BH⁵⁺ at a bond length of 1, lowest δ state: a short moment bootstrap, with its complete proof

An electron moves around two fixed nuclei on the z axis: A, of charge 5, at z = −0.5, and B, of charge 1, at z = 0.5. The boron nucleus is A, not B. The electron's distances are a from A and b from B. E is the lowest level with angular momentum 2 about the z axis. In atomic units, without the constant Coulomb energy between A and B,
  H = −∇²/2 + V, with V = −5/a − 1/b.
A large variational calculation gives a computed E, which guides the searches but is not used in the proofs. The task is to bound E from both sides without a basis set, by a proof that can be checked by hand.

Use the prolate spheroidal coordinates λ = a + b and μ = a − b, and let p = λ² − μ², so that λ ≥ 1, −1 ≤ μ ≤ 1 and V = 8μ/p − 12λ/p. The lowest state is unique and has no nodes beyond those that its symmetry forces, so it is χ times a function of λ and μ, where χ = (x + iy)². As ∇²χ = 0, ∇²(χf) = χΔf, where Δf = ∇²f + 2∇χ·∇f/χ. Then
  |∇λ|² = 4(λ² − 1)/p, |∇μ|² = 4(1 − μ²)/p, ∇λ·∇μ = 0, Δλ = 24λ/p, Δμ = −24μ/p.

Let ψ be the lowest state, ⟨X⟩ the mean of X with weight |ψ|², and g = ∇ ln(ψ/χ). For any function f, ⟨f(H − E)⟩ = 0, which after integrating by parts reads
  ⟨f|g|²/2 + f(V − E) − Δf/4⟩ = 0.
For any vector field Y, integrating by parts gives
  ⟨Y·g + div Y/2⟩ = 0,
where div includes the weight |χ|², so that div(h∇v) = ∇h·∇v + hΔv. Here Y and ∇f must stay bounded near the charges, have no jumps, and grow at most like a power, so that no boundary term is left. The bootstrap keeps a few of these identities, forgets that they come from a wave function, and allows any probability distribution of the configuration and of g that satisfies them. The bound is the lowest energy of any allowed distribution. An identity that this distribution already satisfies can't improve it alone. One that it violates may not either, if other distributions tie with it. To prove a bound, add the identities with multipliers, so that f and Y become sums. Completing the square in g gives
  ⟨f(V − E) − Δf/4 + div Y/2 − |Y|²/(2f)⟩ ≤ 0, provided that f ≥ 0.
So if the function in these brackets is nowhere negative with E₀ in place of E, then (E − E₀)⟨f⟩ ≥ 0, and E ≥ E₀. “Proved” means that this was verified rigorously for all configurations by Bernstein subdivision. Proved bounds are rounded outwards, the window comes from the printed bounds, and its percentage is rounded up. Limits are for ε → 0⁺, and a vanishing probability can still add to a mean that is large there. The distributions are rounded, so they meet even the kept identities only to within about 3% of their terms.

Each round scans a list of 14 simple identities for single additions, taking each f with its matching Y. It also looks for groups, by adding all the identities up to some degree and, if they gain, dropping the least useful in turn. It sets aside additions that gain too little, are numerically doubtful, or would bring more than 6 new identities or 11 in all. Of the rest it keeps the one with the largest estimate of ln(old gap/new gap)/(n + 1), even if another has a better bound. Here n is the number of identities added, and the gap is to the computed E. Any other additions shown are picked afterwards, and only if their bounds are worse and don't nearly tie. The tests on the distributions also come afterwards, and play no part in the choice.

Start with (1) and (2):
  (1) f = 1: ⟨|g|²⟩/2 + 8⟨μ/p⟩ − 12⟨λ/p⟩ − E = 0.
  (2) Y = ∇λ: ⟨∇λ·g⟩ + 12⟨λ/p⟩ = 0.
With f = 1 and Y = 1.67∇λ, E ≥ −5.6 is proved.
The allowed distribution with the lowest energy is about this one (computed), which no wave function has:
  probability 1 at λ = 1/ε + 1, μ = 0 (far away, in the midplane), with g = −1.67∇λ
  probability 1.1ε at λ = 1, μ = ε − 1 (at A), with g = −1.67∇λ

Round 1. Some of the candidate identities, tested on this distribution with E = −5.6:
  (3) Y = ∇μ: ⟨∇μ·g⟩ − 12⟨μ/p⟩ = 0.
    Here the left side is 0 + 6.60 ≈ 6.60.
  (4) Y = μ∇μ: ⟨μ∇μ·g⟩ + 2⟨1/p⟩ − 14⟨μ²/p⟩ = 0.
    Here the left side is 0 + 1.10 − 7.70 ≈ −6.60.
  (5) Y = μ∇λ: ⟨μ∇λ·g⟩ + 12⟨λμ/p⟩ = 0.
    Here the left side is 0 − 6.60 ≈ −6.60.
  (6) f = λ²: ⟨λ²|g|²⟩/2 + 2⟨1/p⟩ − 14⟨λ²/p⟩ − 12⟨λ³/p⟩ + 8⟨λ²μ/p⟩ − E⟨λ²⟩ = 0.
    Here the left side tends to +∞.
  (7) Y = λ²∇λ: ⟨λ²∇λ·g⟩ + 16⟨λ³/p⟩ − 4⟨λ/p⟩ = 0.
    Here the left side tends to −∞.
Adding identities to those kept so far would give (computed):
  (3) and (4): E ≥ −1.92
  (5): no gain (meaning under about 1% of what is left to gain)
  (4): E ≥ −2.41
  (6) and (7): E ≥ −3.39
  (3): E ≥ −2.00
Keep (3) and (4). The optimum is near f = 1 and Y = 0.963∇λ + (0.675 − 0.0777μ)∇μ. To more digits, its bound is −1.919.
The search goes on, and adds identities in two more rounds. A short proof is then sought for each round in turn, from the last back, and this is the latest round that gives one. The best bound proved along the way, by Bernstein subdivision, is E ≥ −1.90982, with f = 1 − 0.003μ + 0.0009λ² + 0.0168μ² and Y = (0.93451 + 0.0112λ + 0.015μ²)∇λ + (0.6829 − 0.0578μ)∇μ.

No short proof is found for E₀ = −1.92, so settle for E₀ = −1.923. Try larger and larger scales for the multipliers, rounding them to whole numbers one at a time and optimizing the rest again. The shortest proof found has f = 100 and Y = 96∇λ + (67 − 8μ)∇μ. Then
  Δf = 0
  div Y = −8(4 − 288λ + 201μ − 28μ²)/p
  |Y|² = 36864(λ² − 1)/p + 4(1 − μ²)(67 − 8μ)²/p
  U = f(V − E₀) − Δf/4 + div Y/2 = 0.1(1923p − 40(4 + 12λ + μ − 28μ²))/p
No term of f is negative, so it remains to show that 2fU ≥ |Y|². Multiply by D = 5(λ² − μ²), which is positive:
  2DU = −160 − 480λ − 40μ + 1923λ² − 803μ²
  D|Y|² = −94540 − 21440μ + 184320λ² − 88500μ² + 21440μ³ − 1280μ⁴
  N = D(2fU − |Y|²) = 78540 − 48000λ + 17440μ + 7980λ² + 8200μ² − 21440μ³ + 1280μ⁴
N/(Df²) is lowest near λ = 3.1, μ = −0.4, so try simple squares, including some that are small there, along with factors that can't be negative in any configuration, and choose among them by linear programming:
  N = 7000(3 − λ)² + 920(1 − μ)(2 + 5μ)² + 1500(7 − 2λ)²/7 + 20(1 + μ)²(68 + 39μ²) + 860λ²/7 + 1460μ² + 500μ⁴
In the final forms, every term is a product of squares and of factors that are nonnegative in the allowed ranges, so N ≥ 0 everywhere, and E ≥ −1.923.

For an upper bound, try ψ = χP exp(−S), with S = αλ and P a polynomial. With the parameters optimized (computed), a constant polynomial gives −1.8345.
For one more term in it, 10 candidates are tried. The best, and a few of those that do clearly worse, would give:
  λμ: −1.8882
  λ²μ²: −1.8346
  λ²: −1.8346
  μ: −1.9033
Keep μ.
The other nine are tried for the next term, and are listed in the same way:
  λμ: −1.9033
  μ²: −1.9078
  μ⁴: −1.9065
Keep μ².

Take S = 21λ/22 and P = 7 − 5μ + 2μ². By the variational principle E ≤ ⟨WP² + |∇P|²/2⟩/⟨P²⟩, where ⟨X⟩ is now the mean of X with weight |χ|² exp(−2S). Here
  W = V + ΔS/2 − |∇S|²/2 = (441 − 132λ + 1936μ − 441λ²)/(242p)
  P² = 49 − 70μ + 53μ² − 20μ³ + 4μ⁴
  |∇P|²/2 = 2(25 − 40μ − 9μ² + 40μ³ − 16μ⁴)/p
The volume element times |χ|² is proportional to (1 − μ²)²(λ² − 1)²(λ² − μ²), with μ from −1 to 1 and λ from 1 to ∞. Every integrand is then a polynomial times exp(−kλ), and the integrals Aₙ of λⁿ exp(−kλ) obey Aₙ = A₀ + nAₙ₋₁/k.
With the exact means, ⟨P²⟩ ≈ 56.6189 and ⟨WP² + |∇P|²/2⟩ ≈ −108.014, which proves E ≤ −1.9077.

Together, −1.923 ≤ E ≤ −1.9077, a window of 0.0153. The continuum for this symmetry starts at 0, so the state is bound, and the window is at most 0.81% of its binding energy.